Boundary terms in a cluster bound for the ionic Hubbard model on the square lattice of plaquettes at n = 3/2

Spin-½ electrons move on an infinite two-dimensional lattice with sites A, B, C and D in each cell. Each cell's bonds, with the far end's cell offset in brackets, are of two types:
  α (in plaquettes): A–B, A–C, B–D, C–D, with t = 1
  β (between plaquettes): B–A(1,0), D–C(1,0), C–A(0,1), D–B(0,1), with t = 0.3
Each site has four bonds.

  H = −Σ_bonds t T_ij + Σ_sites [U d_i + ε n_i],

with T_ij = Σ_σ (c†_iσ c_jσ + h.c.), n_i = n_i↑ + n_i↓ and d_i = n_i↑ n_i↓. Here U = 4; ε = −0.5 on A and D; ε = 0.5 on B and C. There are n = 3/2 electrons per site, or 6 per cell, and e is the ground-state energy per site.

Take the cluster A00 B00 C00 D00 B01 C10, with sites numbered 1 to 6 in that order. Sites are named by position, so B10 is site B of cell (1,0). Which equalities between the means of equivalent operators raise its lower bound on e most, starting from equal weights?

Bounds are rounded outwards (lower ones down, upper ones up). Gaps and percentages come from the printed numbers.

Averaging a ground state over the lattice's symmetries keeps its energy and gives equivalent terms equal means. The equivalent sites are A ~ D and B ~ C. So if a cluster operator h has the same total coefficient, for each type of term, as one cell of H − μ Σ n_i, then 4e − 6μ = ⟨h⟩, which is at least the lowest level λ of h over all sectors of particle number and Sᶻ. Each bound has its own best μ, and a cluster's means refer to a mixture of the lowest states of h with the right density. The cluster has the bonds α 12 13 24 34, β 45 46. Equal weights give
  h = −(T_12 + T_13 + T_24 + T_34) − 0.6(T_45 + T_46) + 4(d_1 + d_4) + 2(d_2 + d_3 + d_5 + d_6) − 0.5(n_1 + n_4) + 0.25(n_2 + n_3 + n_5 + n_6) − μ[(n_1 + n_4) + 0.5(n_2 + n_3 + n_5 + n_6)],
and e ≥ 0.9926 at μ ≈ 4.51. The largest sector has 400 states. Some of the means that should agree are (uncertified)
  d_1 0.623, d_4 0.578;
  n_1 1.608, n_4 1.555;
  d_2 0.422, d_5 0.463;
  n_2 1.378, n_5 1.458;
  T_12 0.927, T_24 0.844.

Upper bounds come from trial states. Uncorrelated sites, filled at random so as to minimize just the on-site terms, have energy 1.75. A Hartree–Fock state (local spins up to 0.26, hardly any net spin) gives e ≤ 1.1843. Separate strips holding 3/4 of the bonds, in matrix-product states of bond dimension 50, give e ≤ 1.1057. A gap is the distance from a lower bound to 1.1057, relative to the energy 1.75 − 1.1057 = 0.6443 gained over the uncorrelated sites.

If operators F and G are equivalent in the lattice, a multiple of F − G may be added to h, and the best one forces ⟨F⟩ = ⟨G⟩. Below, operators are averaged over the permutations generated by (2 3)(5 6). We write S_i for the spin at i, X_ij = Σ_σ (c†_iσ c_jσ + h.c.) n_i,−σ and R_kij = c†_k↑ c†_k↓ (c_i↓ c_j↑ + c_j↓ c_i↑) + h.c. For the five types of operator whose means disagree most, among simple ones on up to three orbitals, imposing just the most violated relation gives
  n_2 T_13 − n_2 T_34, with mean 0.120: e ≥ 0.9939;
  X_12 − X_42, with mean 0.098: e ≥ 0.9978;
  n_4 T_23 − n_1 T_23, with mean 0.084: e ≥ 0.9951;
  T_12 − T_24, with mean 0.083: e ≥ 0.9941;
  n_5 − n_2, with mean 0.080: e ≥ 0.9969.
Each step below makes such trials and keeps the best, reoptimizing all coefficients. An arrow is a translation, and ~ another symmetry.
step | F | G | their sites | ⟨F⟩, ⟨G⟩ before | both after | lower bound | its rise as a share of the starting gap
1 | X_12 | X_42 | A00 B00 ~ D00 B00 | 0.802, 0.704 | 0.755 | 0.9978 | 4.6%
2 | n_2 d_1 | n_2 d_4 | B00 A00 ~ B00 D00 | 0.843, 0.674 | 0.739 | 1.0076 | 8.7%
3 | n_5 | n_2 | B01 → B00 | 1.458, 1.389 | 1.410 | 1.0108 | 2.8%
4 | d_2 | d_5 | B00 → B01 | 0.450, 0.415 | 0.444 | 1.0266 | 14%
5 | X_53 | X_26 | B01 C00 ~ B00 C10 | −0.137, −0.183 | −0.161 | 1.0285 | 1.7%
6 | X_21 | X_24 | B00 A00 ~ B00 D00 | 0.722, 0.699 | 0.709 | 1.0291 | 0.5%
7 | n_2 T_34 | n_2 T_13 | B00 C00 D00 ~ B00 A00 C00 | 1.375, 1.345 | 1.365 | 1.0308 | 1.5%
8 | n_1 n_2 | n_2 n_4 | A00 B00 ~ B00 D00 | 2.153, 2.148 | 2.150 | 1.0318 | 0.9%
9 | R_123 | R_423 | A00 B00 C00 ~ D00 B00 C00 | 0.176, 0.169 | 0.171 | 1.0321 | 0.3%
10 | n_2 S_3·S_4 | n_2 S_1·S_3 | B00 C00 D00 ~ B00 A00 C00 | −0.171, −0.175 | −0.172 | 1.0322 | 0.1%

Steps 1, 2, 5, 6, 7, 8, 9 and 10 bring in operators that h did not contain. Rounded to three decimals, the final certificate, at μ = 4.661, adds to h
  0.401(X_12 − X_42) − 1.408(n_2 d_1 − n_2 d_4) + 3.527(n_5 − n_2) + 3.33(d_2 − d_5) + 0.449(X_53 − X_26) + 0.926(X_21 − X_24) + 0.146(n_2 T_34 − n_2 T_13) + 1.861(n_1 n_2 − n_2 n_4) + 0.309(R_123 − R_423) + 0.096(n_2 S_3·S_4 − n_2 S_1·S_3).
With 0, 1, 2, … electrons the lowest levels are about 0.00, −6.65, −13.09, −17.34, −20.63, −22.56, −23.42, −23.66, −23.837, −23.837, −23.837, −22.83, −21.29. The proved minimum gives e ≥ [−23.8374 + 4.661 × 6]/4 ≥ 1.0321. A separate certificate, not shown, has less rounded coefficients, and its own minimum over all particle numbers gives 1.0322.

Optimizing the weights of H's terms imposes 5 relations and gives 1.0279. Whole families, with P_ij = c†_i↑ c†_i↓ c_j↓ c_j↑ + h.c., Y_ij = Σ_σ (c†_iσ c_jσ + h.c.)(n_i,−σ − n_j,−σ)² and S_ij = ½ c†_i σ c_j + h.c. (σ being the Pauli matrices), add to that:
family | more relations | lower bound | share of that gap closed
+ X_ij | 4 | 1.0318 | 5.0%
+ n_i d_j | 4 | 1.0290 | 1.4%
+ R_kij | 3 | 1.0286 | 0.9%
+ S_k·S_ij | 3 | 1.0284 | 0.6%
+ Y_ij | 1 | 1.0283 | 0.5%
+ d_i d_j | 1 | 1.0283 | 0.5%
+ n_k S_i·S_j | 3 | 1.0282 | 0.4%
+ d_k S_i·S_j | 3 | 1.0282 | 0.4%
+ n_i n_j | 1 | 1.0282 | 0.4%
+ n_k n_i n_j | 1 | 1.0281 | 0.3%
+ d_k T_ij | 3 | 1.0281 | 0.3%
+ P_ij | 1 | 1.0280 | 0.1%
+ S_i·S_j | 1 | 1.0280 | 0.1%
+ n_k T_ij | 3 | 1.0280 | 0.1%
+ the families on up to two orbitals together | 13 | 1.0322 | 5.5%
+ the families on up to three orbitals together | 32 | 1.0323 | 5.7%
The first eight families' largest mismatches at the optimized weights are X_53 −0.142 against X_26 −0.192; n_4 d_2 0.619 against n_1 d_2 0.614; R_123 0.180 against R_423 0.169; S_1·S_23 −0.170 against S_4·S_23 −0.175; Y_24 0.276 against Y_12 0.266; d_2 d_4 0.191 against d_1 d_2 0.186; n_2 S_1·S_3 −0.170 against n_2 S_3·S_4 −0.175; d_4 S_2·S_3 −0.186 against d_1 S_2·S_3 −0.189.
The last row took 0.5 s from a warm start, and the ten chosen relations reach 99.7% of its gain over their starting point.

The gap 0.0734 of the best bound splits among the terms of H by the difference of their uncertified means:
term | coefficient per site | mean in the bound | in the best trial state | part of the gap
d_i on A and D | 2 | 0.59691 | 0.63209 | 0.0704
n_i on A and D | −0.25 | 1.57820 | 1.61791 | −0.0099
d_i on B and C | 2 | 0.44616 | 0.40640 | −0.0795
n_i on B and C | 0.25 | 1.42180 | 1.38209 | −0.0099
T_ij on α bonds | −1 | 0.85759 | 0.89247 | −0.0349
T_ij on β bonds | −0.3 | 0.52361 | 0.06627 | 0.1372

Result: 1.0323 ≤ e ≤ 1.1057, a gap of 11%. The lower bound comes from adding the families on up to three orbitals together, by a separate certificate that is not shown. The best mean-field energy found, 1.1843, is too high by 0.0786 to 0.1520.